Two strictly correlated electrons in a triple dot

In continuous three-dimensional space, the density ρ is a sum of normalized Gaussians ∝ exp(−a|r − R|²) with centres R on the z axis: weight 1 with a = 1 at z = 0, weight 0.25 with a = 0.5 at z = 2.5 and weight 0.75 with a = 0.5 at z = 4.5. At distance d the two electrons repel with 1/d. V is the least mean repulsion of any plan, a joint distribution of their positions with density ρ.

Bounds on V are rounded outwards (lower ones down, upper ones up). Percentages come from the printed numbers.

Let s be the distance from the z axis. Each electron has ⟨z⟩ = 2, a variance of 5.125 in z, and ⟨s²⟩ = 1.500. The mean d² is at most 4(5.125 + 1.500), which would need a fixed centre of mass. As 1/d is falling and convex in d², V ≥ 0.1942, which misses by 8.6% of V (in percentages, the best upper bound below stands for V). Independent electrons would repel by 0.458 (uncertified).

Putting them on opposite sides of the axis keeps ρ and maximizes d² = (z − z′)² + (s + s′)², which leaves a transport problem in the half-plane of (z, s). On a mesh, a plan that pairs cells gives an upper bound. A bilinear Kantorovich potential with u(r) + u(r′) ≤ 1/d everywhere gives V ≥ ∫ρu. Both allow for the curvature of 1/d, at most 2/d³, inside the cells, and for the density beyond the mesh.
cells | V ≥ | V ≤ | gap/V | time
18×6 | 0.1914 | 0.2150 | 11% | 0.2 s
30×10 | 0.2084 | 0.2133 | 2.3% | 0.4 s
48×16 | 0.21135 | 0.21273 | 0.65% | 3 s
72×24 | 0.21202 | 0.21255 | 0.25% | 25 s
108×36 | 0.212240 | 0.212462 | 0.10% | 250 s

Moving the dots, with their shapes fixed (72×24 cells):
centres | V ≥ | V ≤
0, 0.625, 1.125 | 0.3476 | 0.3490
0, 1.25, 2.25 | 0.3013 | 0.3024
0, 3.75, 6.75 | 0.1564 | 0.1568

The rest is uncertified, from the finest mesh. For an electron at a given z, the table has the density per unit length, the mean number to its left, its partner's mean position and distance, u on and off the axis, and half the Hartree potential on the axis, which an independent partner would give. Only the potentials' slopes are comparable.
z | per length | number to the left | partner's z | distance | u, s = 0 | u, s = 1 | ½v_H
−1 | 0.21 | 0.08 | 2.9 | 4.3 | 0.119 | 0.108 | 0.53
0 | 0.57 | 0.50 | 4.2 | 4.8 | 0.161 | 0.151 | 0.70
1 | 0.24 | 0.94 | 4.5 | 5.0 | 0.195 | 0.183 | 0.60
2 | 0.11 | 1.08 | −0.6 | 3.9 | 0.189 | 0.164 | 0.49
3 | 0.19 | 1.22 | −0.5 | 4.3 | 0.129 | 0.115 | 0.48
4 | 0.30 | 1.46 | −0.2 | 4.8 | 0.080 | 0.071 | 0.48
5 | 0.27 | 1.77 | 0.3 | 5.2 | 0.038 | 0.033 | 0.44
6 | 0.10 | 1.95 | 0.8 | 5.5 | 0.003 | −0.001 | 0.34

The plan has a correlation coefficient of −0.70 along the axis and −0.84 across it. Its mean d² is 22.97, against the limit of 26.5, and d has mean 4.765 and spread 0.51. With 0.99 electrons below z = 1.25, both lie on one side of it with probability 0.03; the least possible is 0.01, and independence gives 0.50.